Three strictly correlated electrons in a nanocrystal of 9 cubes

In continuous space, the density ρ is constant on unit cubes, listed with their lowest corners: A (1,0,0) 0.95, B (1,1,0) 0.35, C (1,0,1) 0.35, D (2,0,1) 0.25, E (0,1,1) 0.25, F (1,1,1) 0.25, G (2,1,1) 0.2, H (1,0,2) 0.2, J (1,1,2) 0.2. Pairs at distance d repel with w = 1/d. V is the least mean repulsion of any plan, a joint distribution of the 3 positions with density ρ.

Bounds on V are rounded outwards (lower ones down, upper ones up). Gaps come from the printed numbers.

With ∫rρ = (4.7, 2.75, 3.6) and ∫r²ρ = 17.800, the mean d² of a pair is at most (17.800 − 42.613/3) ≈ 3.596, which would need a fixed centre of mass. As w is falling and convex in d², V ≥ 1.582.

A plan on cell centres becomes a continuous one, with the same distances, when all particles slide together across their cells. This one gives V ≤ 2.055:
probability | cells | d² | repulsion, rounded
0.15 | ABH | 1, 4, 5 | 1.000 + 0.500 + 0.447 = 1.947
0.15 | ABJ | 1, 5, 4 | 1.000 + 0.447 + 0.500 = 1.947
0.15 | ACE | 1, 3, 2 | 1.000 + 0.577 + 0.707 = 2.284
0.15 | ACG | 1, 3, 2 | 1.000 + 0.577 + 0.707 = 2.284
0.05 | ADE | 2, 3, 5 | 0.707 + 0.577 + 0.447 = 1.731
0.2 | ADF | 2, 2, 2 | 0.707 + 0.707 + 0.707 = 2.121
0.05 | AEG | 3, 3, 4 | 0.577 + 0.577 + 0.500 = 1.654
0.05 | AFH | 2, 4, 2 | 0.707 + 0.500 + 0.707 = 1.914
0.05 | BCJ | 2, 4, 2 | 0.707 + 0.500 + 0.707 = 1.914

For a lower bound, take any plan and round each coordinate up or down at random, independently and without bias, to a mesh of spacing h. That adds a variance of h²/6 on average, so if w″ ≤ κ the repulsion rises by at most κh²/6 for each pair and axis, or 3κh²/2 in all. Lowering 1/d to (3c² − d²)/(2c³) for d < c makes κ = 2/c³. Whatever the plan, each cell's weight goes equally to its corners, giving node occupations m. So for any potential u on the nodes, the rounded plan costs at least the mesh bound, Σmu + min(repulsion − Σu), minimized over all their configurations. For h = 1 and c = 2.1, with an optimal u rounded:
y = 0, z = 0, x = 1, 2: m = 0.11875, 0.11875; u = 0.228, 0.228
y = 1, z = 0, x = 1, 2: m = 0.1625, 0.1625; u = 0.318, 0.321
y = 2, z = 0, x = 1, 2: m = 0.04375, 0.04375; u = 0.139, 0.139
y = 0, z = 1, x = 1, 2, 3: m = 0.1625, 0.19375, 0.03125; u = 0.408, 0.42, 0.148
y = 1, z = 1, x = 0, 1, 2, 3: m = 0.03125, 0.26875, 0.29375, 0.05625; u = 0.21, 0.51, 0.529, 0.226
y = 2, z = 1, x = 0, 1, 2, 3: m = 0.03125, 0.10625, 0.1, 0.025; u = 0.081, 0.318, 0.331, 0.112
y = 0, z = 2, x = 1, 2, 3: m = 0.06875, 0.1, 0.03125; u = 0.312, 0.312, 0.079
y = 1, z = 2, x = 0, 1, 2, 3: m = 0.03125, 0.15625, 0.18125, 0.05625; u = 0.12, 0.417, 0.429, 0.157
y = 2, z = 2, x = 0, 1, 2, 3: m = 0.03125, 0.0875, 0.08125, 0.025; u = 0.022, 0.238, 0.238, 0.053
y = 0, z = 3, x = 1, 2: m = 0.025, 0.025; u = 0.042, 0.045
y = 1, z = 3, x = 1, 2: m = 0.05, 0.05; u = 0.108, 0.124
y = 2, z = 3, x = 1, 2: m = 0.025, 0.025; u = 0, 0.006
Rounded down, Σmu is 0.9731 and the minimum is 0.4306, with particles at (1, 0, 1), (3, 1, 1) and (1, 2, 2).

Finer meshes, with upper bounds from sliding plans across cells of side h (the best of which stands for V in gap/V), give
h | nodes | c | mesh bound | 3κh²/2, rounded up | V ≥ | V ≤ | gap/V | time
1 | 34 | 2.1 | 1.403 | 0.324 | 1.079 | 2.055 | 56% | 0.03 s
1/2 | 153 | 1.8 | 1.586 | 0.129 | 1.457 | 1.778 | 18% | 0.4 s
1/3 | 412 | 1.7 | 1.633 | 0.068 | 1.565 | 1.739 | 10% | 6 s
None of these lower bounds beats the first one, from the moments.

Averages over the finest plan (uncertified):
one electron in | the others' centre | nearest neighbour
A, around (1.5, 0.5, 0.5) | (1.6, 1.1, 1.5) | 1.5
B, around (1.5, 1.5, 0.5) | (1.6, 0.7, 1.5) | 1.4
C, around (1.5, 0.5, 1.5) | (1.6, 1.2, 0.9) | 1.4
D, around (2.5, 0.5, 1.5) | (1.2, 1.1, 1.1) | 1.6
E, around (0.5, 1.5, 1.5) | (1.9, 0.7, 1.1) | 1.7
F, around (1.5, 1.5, 1.5) | (1.7, 0.5, 1.0) | 1.5
G, around (2.5, 1.5, 1.5) | (1.3, 0.7, 1.0) | 1.7
H, around (1.5, 0.5, 2.5) | (1.5, 1.0, 0.7) | 1.8
J, around (1.5, 1.5, 2.5) | (1.6, 0.7, 0.7) | 1.9